Lowest energy at 10 flux quanta per cell in a hexagonal lattice with plane group p3m1

A spinless charge in the infinite plane has H = (−i∇ − A)² + V, with

V = −0.1 C₁ + 0.1 C₂
C₁ = sin x − sin y − sin(x − y)
C₂ = cos 2x + cos 2y + cos(2x − 2y)

The coordinates are the phases bᵢ·r of the cell's reciprocal basis, so ∇² = ∂x² + ∂x∂y + ∂y², with energies in units of ħ²b₁²/2m. Reciprocal vectors G = (h, j) have integer entries, and |G|² = h² + hj + j². Lengths are in units of 1/b₁. The field B = curl A is uniform, and B times the cell's area is 2π × 10. Bound the bottom E₀ of the spectrum.

Bounds are rounded outwards (lower ones down, upper ones up) unless marked ≈, and the factors exp(−X/2) and √(1 − exp(−X)) below are rounded up. Percentages come from the printed numbers.

The cell's area is 4π²/√0.75, so B ≈ 1.3783222, and without V the Landau levels are (2n + 1)B. Term by term V ≥ −(0.1×3 + 0.1×3) = −0.6, and subdividing the cell proves V ≥ v = −0.41. Hence E₀ ≥ B + v ≥ 0.968. By the diamagnetic inequality, E₀ is also at least its value with no field, which plane waves put above −0.020. To mix the two, let K = (−i∇ − A)² ≥ B and write H = 0.9K + (0.1K + V). The bracket is at least the bottom of −0.1∇² + V, which plane waves put above −0.170. So E₀ ≥ 0.9B − 0.170 ≥ 1.070, better than either.

Let P project on the lowest Landau level. It turns a wave exp(iG·r) into exp(−X/2) times a unitary, with X = |G|²/2B. These are the waves of V and V²:

wave | G² | sum of coefficients' sizes ≤ | X | exp(−X/2) ≤
C₁ | 1 | 3 | 0.363 | 0.835
C₂ | 4 | 3 | 1.451 | 0.485
C₃ = cos x + cos y + cos(x − y) | 1 | 3 | 0.363 | 0.835
C₄ = cos(2x − y) + cos(x − 2y) + cos(x + y) | 3 | 3 | 1.088 | 0.581
C₅ = sin(3x − 2y) − sin(3x − y) + sin(2x − 3y) − sin(2x + y) − sin(x − 3y) + sin(x + 2y) | 7 | 6 | 2.54 | 0.281
C₆ = sin 3x − sin 3y − sin(3x − 3y) | 9 | 3 | 3.26 | 0.196
C₇ = cos(4x − 2y) + cos(2x − 4y) + cos(2x + 2y) | 12 | 3 | 4.35 | 0.114
C₈ = cos 4x + cos 4y + cos(4x − 4y) | 16 | 3 | 5.804 | 0.055

So ‖PVP‖ ≤ 0.3×0.835 + 0.3×0.485 = 0.396. Each wave leaks out of the level with amplitude √(1 − exp(−X)), so the squared coupling to higher levels is at most (0.3×0.552 + 0.3×0.876)² ≤ 0.184. It's also at most ‖PV²P‖, and
V² = 0.03 + 0.01 C₁ + 0.005 C₂ − 0.01 C₃ + 0.01 C₄ − 0.01 C₅ − 0.01 C₆ + 0.01 C₇ + 0.005 C₈
makes that at most 0.03 + 0.03×0.835 + 0.015×0.485 + 0.03×0.835 + 0.03×0.581 + 0.06×0.281 + 0.03×0.196 + 0.03×0.114 + 0.015×0.055 ≤ 0.132. The two blocks of H are at least B − 0.396 ≥ 0.9823 and 3B + v ≥ 3.7249. The 2×2 matrix with that diagonal and squared coupling 0.132 gives E₀ ≥ 0.934, which is no improvement. From above, the level's Gaussian state damps each wave by exp(−X). Centred at (2/3, 4/3)π, where C₁ ≈ 2.60 and C₂ ≈ −1.50, it gives E₀ ≤ 1.163.

The unitaries for (1, 0) and (0, 1) commute up to exp(±2πi × 1/10), so they reduce to 10×10 clock and shift matrices, times phases exp(iθ₁) and exp(iθ₂). Now let P keep N levels. At each θ, Ritz's method gives an upper bound. Any E < (2N + 1)B + v is a lower one if no eigenvalue falls below it on subtracting [PV²P − (PVP)²]/[(2N + 1)B + v − E] (Schur). The best state's energy is stationary in θ, so a grid of half-spacing δ misses it by at most ½Σ|V(G)|(|h| + |j|)²δ² ≈ 1.50δ², an allowance that the lower bounds include.

N | (2N + 1)B + v | E₀ ≥ | E₀ ≤ | width/(B − E₀) | allowance for θ | time
1 | 3.72 | 1.1428 | 1.1498 | 3.0% | 5.1×10⁻⁵ | 2.1 s
2 | 6.48 | 1.1447 | 1.1463 | 0.69% | 5.1×10⁻⁵ | 2.2 s
4 | 11.99 | 1.14514 | 1.14536 | 0.094% | 5.1×10⁻⁵ | 4.2 s
8 | 23.02 | 1.145155 | 1.145207 | 0.022% | 5.1×10⁻⁵ | 12 s

So 1.145155 ≤ E₀ ≤ 1.145207, and the lattice lowers the energy by between 0.233115 and 0.233168. The lowest level's upper bound alone finds 98% of the proved 0.233115. At other fields:

flux quanta | B | E₀ | B − E₀
0 | 0 | [−0.020, −0.019] | [0.019, 0.020]
5 | 0.6892 | [0.527, 0.528] | [0.161, 0.163]
10 | 1.3783222 | [1.145155, 1.145207] | [0.233115, 0.233168]
20 | 2.7566 | [2.458, 2.460] | [0.296, 0.299]